N-representability conditions beyond T1 and T2: 8 electrons in 7 orbitals of ethenethiol with its C2–S bond stretched to 3.65 Å

Ethenethiol (C₂H₄S, SMILES C=CS, with its heavy atoms numbered from the left), with its C2–S bond stretched from 1.75 to 3.65 Å. Bond lengths in Å: C1–C2 1.32; C1–H4 1.08. We keep 8 electrons in 7 atom-centred combinations of RHF/6-31G* orbitals, and freeze the other 24. They are 1 = sp(C1→H4), 2 = s(H4), 3 = pz(C1), 4 = pz(C2), 5 = pz(S), 6 = p(C2→S), 7 = p(S→C2).

H = Σ h_pq E_pq + ½ Σ (pq|rs)(E_pq E_rs − δ_qr E_ps), where E_pq = a_p†a_q + b_p†b_q, and a and b annihilate up and down electrons. Our bounds are for this finite model, defined by these rounded integrals, with h_pq = h_qp, (pq|rs) = (qp|rs) = (rs|pq) and all others zero. All energies are in millihartree.
h11 = −2503, h22 = −2041, h33 = −2302, h44 = −2146, h55 = −1892, h66 = −2198, h77 = −1920, h12 = −432, h16 = −70, h17 = 15, h26 = 23, h27 = −4, h34 = −122, h35 = 1, h45 = −1, h67 = −18
(11|11) = 820, (11|22) = 507, (11|33) = 614, (11|44) = 319, (11|55) = 115, (11|66) = 312, (11|77) = 133, (22|22) = 827, (22|33) = 378, (22|44) = 230, (22|55) = 115, (22|66) = 231, (22|77) = 127, (33|33) = 614, (33|44) = 338, (33|55) = 114, (33|66) = 317, (33|77) = 132, (44|44) = 618, (44|55) = 140, (44|66) = 542, (44|77) = 166, (55|55) = 462, (55|66) = 156, (55|77) = 393, (66|66) = 612, (66|77) = 187, (77|77) = 428
(12|12) = 15, (13|13) = 64, (14|14) = 2, (16|16) = 3, (23|23) = 4, (26|26) = 1, (34|34) = 6, (36|36) = 2, (37|37) = 1, (46|46) = 34, (47|47) = 1, (57|57) = 25, (67|67) = 4
(11|12) = 3, (11|16) = −15, (11|17) = −1, (11|26) = −3, (11|27) = −2, (11|34) = −18, (11|45) = −1, (11|67) = −9, (22|12) = 25, (22|16) = −8, (22|17) = −2, (22|26) = −11, (22|27) = 2, (22|34) = −6, (22|67) = −2, (33|12) = −12, (33|16) = −5, (33|17) = 1, (33|27) = −3, (33|34) = −9, (33|45) = −1, (33|67) = −9, (44|12) = −6, (44|16) = −1, (44|17) = 1, (44|26) = 8, (44|27) = −3, (44|34) = −9, (44|45) = −2, (44|67) = −18, (55|16) = −2, (55|17) = 2, (55|26) = 1, (55|27) = 1, (55|45) = −1, (55|67) = −4, (66|12) = −5, (66|16) = −5, (66|17) = 1, (66|26) = 9, (66|27) = −3, (66|34) = −11, (66|45) = −1, (66|67) = −16, (77|16) = −2, (77|17) = 2, (77|26) = 1, (77|27) = 1, (77|34) = −1, (77|67) = −3
(12|16) = −1, (12|17) = −1, (12|26) = −1, (12|34) = 1, (12|67) = 1, (13|14) = −7, (13|23) = 1, (13|36) = 1, (13|37) = −4, (13|46) = 3, (13|47) = 1, (14|37) = 1, (16|34) = 1, (26|67) = −1, (34|67) = 1, (36|46) = −2, (46|57) = 1, (56|57) = −1

We want a narrow window on the energy E of the lowest singlet. What should we reach for if even the three-index conditions T1 and T2 aren't enough? The variational 2-RDM (two-electron reduced density matrix) lower bound, or bootstrap, is a semidefinite program. Its unknowns are the one- and two-body moments (expectation values), and it minimizes ⟨H⟩ under conditions that the true state meets. The moments that it finds, the minimizer, need not be those of any state. They can be taken real, and averaged over spin rotations and the changes of orbitals' signs that leave H unchanged. We start with the sum rules ⟨N⟩ = 8, ⟨E_pq N⟩ = 8⟨E_pq⟩ and ⟨S²⟩ = 0, and with ⟨O†O⟩ ≥ 0 for every O that removes two electrons (the P condition), adds two (Q) or moves one (G). Once we have added the three-index conditions, we set a target for the gap. At each step we try several further conditions, and keep the cheapest that meets the target, or else the cheapest that gains at least half as much as the best.

For orbital 1, say, α1 = a1†a1, β1 = b1†b1, α1′ = 1 − α1, n1 = E11, m1 = 2 − n1, q1 = n1 − 1, S1 is its spin, and s1 projects on single occupation. A configuration lists the number of electrons in each orbital. The upper bound comes from a trial state, here the lowest singlet eigenvector, at −10922.546. Its main configurations, with their weights rounded down, are 1111211 32.5%, 2011211 14.8%, 0211211 8.6%, 1120211 7.9%, 1102211 6.1%, 1111202 5.5%. Numbers are computed in floating point unless they are called proved. Proved bounds are rounded outwards. Unproved energies and gains can be off by 1 in their last digit, as we round them so that they add up. Working uses the printed numbers, an expectation value given without working uses the unrounded moments, and a 0 may be a small number rounded.

P, Q and G give −10930.032, which leaves a gap of 7.486. We show a few of the moments, rounded, in units of 10⁻⁴. We mostly pick ones that differ a lot from the trial state's, or that a test below depends on.
moment | meaning | trial state | minimizer
q3q6 | excess electrons in pz(C1) times excess electrons in p(C2→S) | 263 | 453
S3·S4 | spin correlation of pz(C1) and pz(C2) | −5120 | −5162
S3·S7 | spin correlation of pz(C1) and p(S→C2) | 436 | 659
S4·S6 | spin correlation of pz(C2) and p(C2→S) | 429 | 655
S4·S7 | spin correlation of pz(C2) and p(S→C2) | −488 | −686
E61 | an electron from sp(C1→H4) to p(C2→S) | 1419 | 1584
E31² | a pair from sp(C1→H4) to pz(C1) | −71 | −157
Against the trial state, the minimizer changes the terms of H that move no electrons by −11.68. Among the others, it saves most on moving an electron from sp(C1→H4) to p(C2→S) (−3.34).

Erdahl's T1 condition is ⟨O†O + OO†⟩ ≥ 0 for any sum O of products of three annihilators. The three-body terms cancel. T2 is like T1, but for products of a creator followed by two annihilators. The negative eigenvalues of the whole T1 matrix, over spin orbitals, add up to −2545 in those units, with most weight on products of the orbitals 367 (11%), 467 (9%), 347 (8%) and 346 (8%). Those of T2 add up to −12661, led by 4†34 (3%), 3†34 (3%), 6†47 (3%) and 7†36 (3%).

To find the numbered tests, we scan thousands of simple inequalities at the minimizer, and pick a few that it breaks, favouring short ones with a large estimated gain.

(1) This tests the spins and occupations of pz(C1), pz(C2) and p(C2→S) with the T2 operators u = a6†a3a4, v = b6†b3a4 and w = b4†a3b6, writing (u,v) for ⟨u†v + vu†⟩.
(u,u) = ⟨α3α4α6′ + α3′α4′α6⟩ = ⟨¼ + ¼ q3q4 − ¼ q3q6 − ¼ q4q6 + ⅓ S3·S4 − ⅓ S3·S6 − ⅓ S4·S6⟩ = 2500 + ¼(−3084) − ¼(453) − ¼(−457) + ⅓(−5162) − ⅓(−669) − ⅓(655) = 14
(v,v) = ⟨β3α4β6′ + β3′α4′β6⟩ = ⟨¼ + ¼ q3q4 − ¼ q3q6 − ¼ q4q6 − ⅓ S3·S4 − ⅓ S3·S6 + ⅓ S4·S6⟩ = 2500 + ¼(−3084) − ¼(453) − ¼(−457) − ⅓(−5162) − ⅓(−669) + ⅓(655) = 3892
(w,w) = ⟨α3β4′β6 + α3′β4β6′⟩ = ⟨¼ − ¼ q3q4 + ¼ q3q6 − ¼ q4q6 + ⅓ S3·S4 − ⅓ S3·S6 − ⅓ S4·S6⟩ = 2500 − ¼(−3084) + ¼(453) − ¼(−457) + ⅓(−5162) − ⅓(−669) − ⅓(655) = 1782.5
(u,v) = ⟨a3†b6†b3a6⟩ = ⟨−⅔ S3·S6⟩ = −⅔(−669) = 446
(u,w) = ⟨a6†b6†b4a4⟩ = ⟨½ E64²⟩ = ½(−179) = −89.5
(v,w) = 0
For O = 16u − 2v + w, (O,O) = 256(14) + 4(3892) + 1782.5 − 64(446) + 32(−89.5) − 4(0) = −10473.5, which is impossible. The trial state gives 5799.

(2) W = 8 S3·S4 + 3 S4·S7 vanishes unless pz(C2) has an unpaired electron. If only orbital 3 has one too, W ≥ −6, and if only 7 has, W ≥ −9/4. If both have, W is 11/4 in the quartet and −25/4 or ¾ in the doublets. So W ≥ −(25/4) s4.
⟨(25/4) s4 + 8 S3·S4 + 3 S4·S7⟩ = (25/4)(6911) + 8(−5162) + 3(−686) ≈ −160, which is impossible. The trial state gives 758.

T2′ extends T2 by letting each of its two squares add its own single annihilators, on any of the same orbitals, to O.
Adding all of T1, which costs 6958, leaves 1.781. Adding all of T2′ as well, which costs 74781, leaves 0.382.

Step 1. Together they give −10922.928, which leaves a gap of 0.382. We set a target of 0.015.
moment | meaning | trial state | minimizer
q4q6 | excess electrons in pz(C2) times excess electrons in p(C2→S) | −268 | −293
S3·S6 | spin correlation of pz(C1) and p(C2→S) | −477 | −490
S4·S7 | spin correlation of pz(C2) and p(S→C2) | −488 | −500
E61 | an electron from sp(C1→H4) to p(C2→S) | 1419 | 1425
E31² | a pair from sp(C1→H4) to pz(C1) | −71 | −74
Against the trial state, the minimizer changes the terms of H that move no electrons by −1.01. Among the others, it saves most on moving an electron from sp(C1→H4) to p(C2→S) (−0.12).

We can ask that a few orbitals have a positive reduced density matrix, with only the electron numbers and spins that the other orbitals can complete. Its higher moments are new unknowns, shared with any other condition on those orbitals. Three-positivity is ⟨O†O⟩ ≥ 0 for every O with terms of degree one and three, with the three-body moments as new unknowns.
A condition's cost is its number of Lagrange multipliers: one for an equation or inequality, and r(r + 1)/2 for each spin block with r rows, which makes 3724 for P, Q and G. Its least eigenvalue is that of its matrix at the current minimizer, in the moments' units, with a row for each distinct product of operators. Its gain is the rise in the bound when we add it and solve again. A density matrix has a row for each allowed state. Higher moments are chosen to make the least eigenvalue as large as possible, even where kept conditions share them.
To search for good orbitals for a type and size of condition, we find its least eigenvalue on up to 20 sets, and try those where it is lowest.
condition | cost | least eigenvalue | gain
density matrix of {4,5,7} | 105 | 0 | 0.000
density matrix of {1,3,4,6} | 902 | −0.09 | 0.089
density matrix of {1,4,6,7} | 902 | −0.03 | 0.021
density matrix of {2,3,4,6} | 902 | −0.08 | 0.075
three-positivity on {3,4,6,7} | 5732 | −2.4 | 0.037
three-positivity on {1,2,3,4,6} | 21330 | −2.3 | 0.128
three-positivity on {2,4,5,6,7} | 21330 | −0.20 | 0.005
We keep the density matrix of {1,3,4,6}, and the gap falls to 0.293.

Step 2.
moment | meaning | trial state | minimizer
q3q6 | excess electrons in pz(C1) times excess electrons in p(C2→S) | 263 | 278
q4q6 | excess electrons in pz(C2) times excess electrons in p(C2→S) | −268 | −284
S4·S7 | spin correlation of pz(C2) and p(S→C2) | −488 | −493
E61 | an electron from sp(C1→H4) to p(C2→S) | 1419 | 1426
E31² | a pair from sp(C1→H4) to pz(C1) | −71 | −75

The Brillouin conditions are ⟨[H, E_pq]⟩ = 0, which holds in any eigenstate.
condition | cost | least eigenvalue | gain
Brillouin conditions | 21 | – | 0.001
density matrix of {3,4,5} | 105 | 0 | 0.001
density matrix of {1,4,6,7} | 902 | −0.03 | 0.120
density matrix of {2,4,6,7} | 902 | −0.03 | 0.037
density matrix of {3,4,6,7} | 902 | −0.07 | 0.061
three-positivity on {3,4,6,7} | 5732 | −0.91 | 0.020
three-positivity on {1,2,3,4,6} | 21330 | −0.64 | 0.063
three-positivity on {1,3,4,6,7} | 21330 | −5.1 | 0.152
The last addition has raised the gain of the density matrix of {1,4,6,7} from 0.021 to 0.120. We keep the density matrix of {1,4,6,7}, and the gap falls to 0.173.

Step 3. The unit is now 10⁻⁵.
moment | meaning | trial state | minimizer
m5 | holes in pz(S) | 50 | 84
m5q7 | holes in pz(S) times excess electrons in p(S→C2) | 33 | 65
S3·S5 | spin correlation of pz(C1) and pz(S) | −18 | −30
E45 | an electron from pz(S) to pz(C2) | 1726 | 1956
E61 | an electron from sp(C1→H4) to p(C2→S) | 14194 | 14247

condition | cost | least eigenvalue | gain
density matrix of {1,5,7} | 105 | 0 | 0.000
density matrix of {1,2,3,6} | 902 | −0.07 | 0.077
density matrix of {1,2,4,6} | 902 | −0.04 | 0.043
density matrix of {1,2,6,7} | 902 | −0.08 | 0.013
three-positivity on {4,5,6,7} | 5732 | 0 | 0.000
three-positivity on {1,2,3,4,6} | 21330 | −5.3 | 0.041
three-positivity on {1,2,3,4,7} | 21330 | −1.4 | 0.006
three-positivity on {1,3,4,6,7} | 21330 | −28 | 0.050
We keep the density matrix of {1,2,3,6}, and the gap falls to 0.096.

Step 4.
moment | meaning | trial state | minimizer
m5 | holes in pz(S) | 50 | 73
m5q7 | holes in pz(S) times excess electrons in p(S→C2) | 33 | 54
S3·S5 | spin correlation of pz(C1) and pz(S) | −18 | −26
E45 | an electron from pz(S) to pz(C2) | 1726 | 1916
E61 | an electron from sp(C1→H4) to p(C2→S) | 14194 | 14214
Against the trial state, the minimizer changes the terms of H that move no electrons by −0.162. Among the others, it saves most on moving an electron from sp(C1→H4) to p(C2→S) (−0.040), then an electron from pz(S) to pz(C2) (−0.022), then an electron from sp(C1→H4) to p(S→C2) (−0.019).

condition | cost | least eigenvalue | gain
density matrix of {1,5,7} | 105 | 0 | 0.000
density matrix of {3,4,6,7} | 902 | −0.22 | 0.040
density matrix of {3,5,6,7} | 902 | 0 | 0.000
density matrix of {4,5,6,7} | 902 | 0 | 0.009
three-positivity on {2,4,5,7} | 5732 | 0 | 0.000
three-positivity on {1,2,3,4,6} | 21330 | −5.6 | 0.020
three-positivity on {1,2,4,6,7} | 21330 | −1.3 | 0.013
three-positivity on {1,3,4,6,7} | 21330 | −24 | 0.042
We keep the density matrix of {3,4,6,7}, and the gap falls to 0.056.

We stop here, at our limit of four steps.

These four additions cost 3608, and fall short of the target. Leaving out each addition in turn would lose 0.115, 0.027, 0.073 and 0.040. With our additions but without T2′, the gap would be 0.361.

For the conditions that we kept, the Lagrange multipliers write H as a constant plus terms with nonnegative expectation values (a sum-of-squares certificate, too long to print). Rounding them and the trial state, checking in exact arithmetic and rounding the result outwards proves −10922.603 ≤ E ≤ −10922.545.
Evaluating the certificate in the trial state shows where the remaining gap is, rounded so as to add up: 0.001 in Q, 0.001 in all of T1, 0.037 in all of T2′, 0.004 in the density matrix of {1,3,4,6}, 0.004 in the density matrix of {1,4,6,7}, 0.005 in the density matrix of {1,2,3,6} and 0.004 in the density matrix of {3,4,6,7}. The other conditions have under 0.001 each.